Completing the square for a sextic potential on the line

(a) A particle on the line has H = −d²/dx² + V with V = 9x⁶ − 4x⁴ + x²/4 (ħ²/2m = 1). E₀ is its lowest energy. Bound E₀ from below by factorizing H, and from above by a trial state.
(b) As in (a), with V = 9x⁶ − 4x⁴ + 4x².

Bounds are rounded outwards (lower ones down, upper ones up). Gaps, and the percentages by which bounds miss, come from the rounded numbers as printed.

(a) The ground state has no node, so work among even states. By symmetry all formulas are written for x > 0.

For real W(x), integrating ‖ψ′ + Wψ‖² by parts gives H = A†A + U, with A = d/dx + W and U = V + W′ − W² (W(0) = 0 leaves no boundary term). As A†A ≥ 0, E₀ ≥ inf U, and a number lies under U if the difference can be written with no negative term.

With W = ax, U = 9x⁶ − 4x⁴ + (1/4 − a²)x² + a, and inf U is largest near a = 1.22. For W = x,
  W′ = 1 and W² = x²
  U = 9x⁶ − 4x⁴ − 3x²/4 + 1
  U − 3/5 = 9x⁶ − 4x⁴ − 3x²/4 + 2/5 = 9x²(x² − 1/3)² + 2(x² − 7/16)² + 11/640 ≥ 0
so E₀ ≥ 3/5 = 0.6.

With W = bx³ + ax, U = (9 − b²)x⁶ − (2ab + 4)x⁴ + (−a² + 3b + 1/4)x² + a, and inf U is largest near a = 1.46 and b = 1.51. For W = 3x³/2 + 23x/16,
  W′ = 9x²/2 + 23/16 and W² = 9x⁶/4 + 69x⁴/16 + 529x²/256
  U = 27x⁶/4 − 133x⁴/16 + 687x²/256 + 23/16
  U − 23/16 = 27x⁶/4 − 133x⁴/16 + 687x²/256 = (27/4)x²(x² − 5/8)² + x⁴/8 + 3x²/64 ≥ 0
so E₀ ≥ 23/16 > 1.437.

Upper bound. The mean energy of any trial state is at least E₀. The state ψ = e^(−ax²/2) has ⟨xⁿ⁺²⟩/⟨xⁿ⟩ = (n + 1)/(2a), and kinetic energy a/2. So ⟨H⟩ = a/2 + 135/(8a³) − 3/a² + 1/(8a), which has a minimum near a = 2.88, and a = 3 gives E₀ ≤ 3/2 + 5/8 − 1/3 + 1/24 = 11/6 < 1.834.

A more flexible state does better. Take ψ = (1 + 3x²/2)φ with φ = e^(−9x²/4), so that ψ′/φ = −27x³/4 − 3x/2. Averaging over the normalized φ², ⟨xⁿ⁺²⟩/⟨xⁿ⟩ = (n + 1)/9, so ⟨x²⟩ = 1/9, ⟨x⁴⟩ = 1/27, ⟨x⁶⟩ = 5/243, ⟨x⁸⟩ = 35/2187 and ⟨x¹⁰⟩ = 35/2187. Then
  norm = ⟨9x⁴/4 + 3x² + 1⟩ = 1/12 + 1/3 + 1 = 17/12
  kinetic = ⟨729x⁶/16 + 81x⁴/4 + 9x²/4⟩ = 15/16 + 3/4 + 1/4 = 31/16
  potential = ⟨81x¹⁰/4 + 18x⁸ − 39x⁶/16 − 13x⁴/4 + x²/4⟩ = 35/108 + 70/243 − 65/1296 − 13/108 + 1/36 = 1825/3888
and E₀ ≤ (31/16 + 1825/3888)/(17/12) = 4679/2754 < 1.699.

So 1.437 ≤ E₀ ≤ 1.699, a gap of 15% of the zero-point energy (1.71). Numerically (uncertified) E₀ ≈ 1.6629. On the same scale the lower bounds 0.600 and 1.437 miss it by 62% and 13%, and the upper bounds 1.834 and 1.699 by 10% and 2.1%. In the numerical state, and for the last W, ⟨A†A⟩ makes up 9% of E₀ − 23/16 and ⟨U − 23/16⟩ the other 91%.

(b) With W = ax, U = 9x⁶ − 4x⁴ + (4 − a²)x² + a, and inf U is largest near a = 1.93. For W = 2x,
  W′ = 2 and W² = 4x²
  U = 9x⁶ − 4x⁴ + 2
  U − 15/8 = 9x⁶ − 4x⁴ + 1/8 = 9x²(x² − 1/3)² + 2(x² − 1/4)² ≥ 0
so E₀ ≥ 15/8 = 1.875.

With W = bx³ + ax, U = (9 − b²)x⁶ − (2ab + 4)x⁴ + (−a² + 3b + 4)x² + a, and inf U is largest near a = 2.19 and b = 1.05. For W = 9x³/8 + 35x/16,
  W′ = 27x²/8 + 35/16 and W² = 81x⁶/64 + 315x⁴/64 + 1225x²/256
  U = 495x⁶/64 − 571x⁴/64 + 663x²/256 + 35/16
  U − 35/16 = 495x⁶/64 − 571x⁴/64 + 663x²/256 = (495/64)x²(x² − 571/990)² + 67x²/3960 ≥ 0
so E₀ ≥ 35/16 > 2.187.

With W = kx³ + bx² + ax, U = (9 − k²)x⁶ − 2bkx⁵ − (2ak + b² + 4)x⁴ − 2abx³ + (−a² + 3k + 4)x² + 2bx + a, and inf U is largest near a = 2.47, b = −0.895 and k = 1.99. For W = 25x³/12 − x² + 5x/2,
  W′ = 25x²/4 − 2x + 5/2 and W² = 625x⁶/144 − 25x⁵/6 + 137x⁴/12 − 5x³ + 25x²/4
  U = 671x⁶/144 + 25x⁵/6 − 185x⁴/12 + 5x³ + 4x² − 2x + 5/2
  U − 113/50 = (x − 4/5)²[(x − 1/4)²(671x²/144 + 13x + 6) + 457x³/480 + 931x²/2304] + 13x⁴/9600 + 139x³/2250 ≥ 0
so E₀ ≥ 113/50 = 2.26.

Upper bound. The state ψ = e^(−ax²/2) has ⟨xⁿ⁺²⟩/⟨xⁿ⟩ = (n + 1)/(2a), and kinetic energy a/2. So ⟨H⟩ = a/2 + 135/(8a³) − 3/a² + 2/a, which has a minimum near a = 3.19, and a = 3 gives E₀ ≤ 3/2 + 5/8 − 1/3 + 2/3 = 59/24 < 2.459.

A more flexible state does better. Take ψ = (1 + 5x²/3)φ with φ = e^(−5x²/2), so that ψ′/φ = −25x³/3 − 5x/3. Averaging over the normalized φ², ⟨xⁿ⁺²⟩/⟨xⁿ⟩ = (n + 1)/10, so ⟨x²⟩ = 1/10, ⟨x⁴⟩ = 3/100, ⟨x⁶⟩ = 3/200, ⟨x⁸⟩ = 21/2000 and ⟨x¹⁰⟩ = 189/20000. Then
  norm = ⟨25x⁴/9 + 10x²/3 + 1⟩ = 1/12 + 1/3 + 1 = 17/12
  kinetic = ⟨625x⁶/9 + 250x⁴/9 + 25x²/9⟩ = 25/24 + 5/6 + 5/18 = 155/72
  potential = ⟨25x¹⁰ + 170x⁸/9 + 61x⁶/9 + 28x⁴/3 + 4x²⟩ = 189/800 + 119/600 + 61/600 + 7/25 + 2/5 = 973/800
and E₀ ≤ (155/72 + 973/800)/(17/12) = 24257/10200 < 2.379.

So 2.260 ≤ E₀ ≤ 2.379, a gap of 5.0% of the zero-point energy. Numerically (uncertified) E₀ ≈ 2.3625. On the same scale the lower bounds 1.875, 2.187 and 2.260 miss it by 21%, 7.4% and 4.3%, and the upper bounds 2.459 and 2.379 by 4.1% and 0.70%. In the numerical state, and for the last W, ⟨A†A⟩ makes up 3% of E₀ − 113/50 and ⟨U − 113/50⟩ the other 97%.